Lehmann's bounds on two ¹E′ levels of He₃H₂⁶⁺ (trigonal bipyramid, R = 2.5 bohr)

Two electrons move in the continuum around fixed nuclei: H(1) and H(2) are the poles of a trigonal bipyramid with every edge R, and He(1), He(2) and He(3) go round its equator, where R = 2.5. In atomic units Ĥ = h₁ + h₂ + 1/r₁₂, with h = −∇²/2 − 1/r_H(1) − 1/r_H(2) − 2/r_He(1) − 2/r_He(2) − 2/r_He(3). Energies omit the nuclear repulsion, 6·2/2.5 + 3·4/2.5 + 1/4.082 ≈ 9.845. The point group is D3h, with H(1) at (0, 0, 2.04) and He(1) at (1.44, 0, 0) and the others placed by symmetry. In the sector ¹E′ (transforming like x), the levels are E₀ ≤ E₁ ≤ …, with each multiplet counted once. Enclose the lowest few together.

Energy bounds are rounded outwards (lower ones and ρ down, upper ones up), and certified gaps are rounded up. The height above E₀ and its percentage come from the printed bounds.

The states of h below −1.46 are counted by the eigenvalues above 1 of its Birman–Schwinger kernel. Expanding that in 1925 Sturmians, with a bound on the rest, shows that eigenvalue number 27 is at most 0.978, so there are only 26: 6×a₁′ + 5×e′ + 3×a₂″ + 3×e″ + a₂′. Gaussian orbitals |i⟩ approximate those. Bounds on their residuals prove h ≥ Σ eᵢ|i⟩⟨i| − 1.46(1 − P), where P projects on all 26. These are the main ones used below, with their radius about the centre of charge, their mean inverse distance from each kind of centre (which shows where they sit) and their e:

orbital | √⟨r²⟩ | ⟨1/r_H(1)⟩ | ⟨1/r_He(1)⟩ | e
1a₁′ | 1.44 | 0.44 | 0.87 | −4.679
1e′ | 1.60 | 0.40 | 0.97 | −4.323
2a₁′ | 1.87 | 0.65 | 0.63 | −3.091
2e′ | 2.0 | 0.39 | 0.56 | −2.695
3a₁′ | 2.2 | 0.53 | 0.51 | −2.664
3e′ | 2.9 | 0.33 | 0.44 | −2.117

Without repulsion a configuration has its bare energy, the sum of its e. A state with an electron outside P is only known to lie above −4.679 − 1.46 = −6.139, a ceiling on every bound from these orbitals. Bazley's projection restores part of the repulsion: by Cauchy–Schwarz, 1/r₁₂ is at least the operator that is (Q r₁₂ Q)⁻¹ on a set Q of configurations and 0 elsewhere, so that replacement lowers every level.

Alone in Q, a configuration is lifted by 1/⟨r₁₂⟩, which is less than its true ⟨1/r₁₂⟩, while the others stay at their bare energies. The lowest few are:

sector | configuration | bare | ⟨r₁₂⟩ | bare + 1/⟨r₁₂⟩ | ⟨1/r₁₂⟩
¹E′ | 1a₁′ 1e′ | −4.679 − 4.323 = −9.002 | 1.533 | −8.35 | 0.955
¹E′ | (1e′)² | −4.323 − 4.323 = −8.646 | 2.061 | −8.16 | 0.722
¹E′ | 1e′ 2a₁′ | −4.323 − 3.091 = −7.414 | 2.221 | −6.96 | 0.613
¹E′ | 1a₁′ 2e′ | −4.679 − 2.695 = −7.374 | 2.243 | −6.93 | 0.594
¹E′ | 1e′ 2e′ | −4.323 − 2.695 = −7.018 | 2.363 | −6.59 | 0.565
¹E′ | 1e′ 3a₁′ | −4.323 − 2.664 = −6.987 | 2.473 | −6.58 | 0.522
¹E′ | 1a₁′ 3e′ | −4.679 − 2.117 = −6.796 | 3.026 | −6.47 | 0.436

That projection supplies a ρ ≤ Eₙ. Take the lowest n Ritz functions ψ of K correlated Gaussians, with upper bounds λ and residuals r = (Ĥ − λ)ψ. If their matrix of (Ĥ − x)(Ĥ − ρ) has k negative eigenvalues, then at least k levels lie between x and ρ, so Eₙ₋ₖ > x. That is Lehmann's bound. Even with half its kinetic energy, h is certified to stay above −8.3. So with T the electrons' kinetic energy and any s > 0, Ĥ + c ≥ (T + s)/2 for c = 16.6 + s/2. Dividing the product by Ĥ + c gives a weighted bound, in which (ρ + c)μ takes the place of ‖r‖² when x is near λ, for a certified μ ≥ 2⟨r|(T + s)⁻¹|r⟩. For comparison, "one by one" estimates the gap from applying that to single functions from the top down, each taking as its ρ the better of the result for the level above and Bazley's bound on it.

¹E′ has 6·5 (a₁′⊗e′) + 5·6/2 (e′⊗e′) + 5·1 (e′⊗a₂′) + 3·3 (a₂″⊗e″) + 3·4/2 (e″⊗e″) = 65 configurations. With Q made from the lowest orbitals:

orbitals | size of Q | E₀ ≥ | E₁ ≥ | E₂ ≥
3 | 2 | −8.418 | −7.925 | −7.414
5 | 3 | −8.417 | −7.908 | −7.374
8 | 9 | −8.410 | −7.896 | −6.969
13 | 18 | −8.403 | −7.882 | −6.967
18 | 34 | −8.401 | −7.870 | −6.963
26 | 65 | −8.400 | −7.864 | −6.956

Take n = 2, ρ = −6.956, s = 5 and c = 19.1. In brackets is each Ritz value's gap to its weighted lower bound, with both rounded outwards:

K | λ₀ | λ₁ | seconds
4 | −8.295 (1.583) | −7.653 (1.888) | 0.6
8 | −8.366 (0.406) | −7.703 (0.763) | 1.4
16 | −8.373 (0.097) | −7.743 (0.214) | 3.4
32 | −8.378 (0.026) | −7.749 (0.051) | 11
64 | −8.3800 (0.0030) | −7.7512 (0.0085) | 44
128 | −8.38023 (0.00051) | −7.7514 (0.0013) | 170

At K = 128, the certified gaps compare with the estimates from the matrix's diagonal alone:

level | ‖r‖²/(ρ − λ) | unweighted gap | μ(ρ + c)/(ρ − λ) | weighted gap | one by one
E₀ | 0.293/1.42423 ≈ 0.21 | 0.21 | 5.86×10⁻⁵·12.144/1.42423 ≈ 0.00050 | 0.00051 | 0.0011
E₁ | 0.251/0.7954 ≈ 0.32 | 0.32 | 7.81×10⁻⁵·12.144/0.7954 ≈ 0.0012 | 0.0013 | 0.0012

level | leading configurations (uncertified) | best enclosure | height above E₀
E₀ | 1a₁′ 1e′ 58%, (1e′)² 40% | [−8.38074, −8.38023] | —
E₁ | (1e′)² 54%, 1a₁′ 1e′ 37% | [−7.7527, −7.7514] | [0.62753, 0.62934] (±0.14%)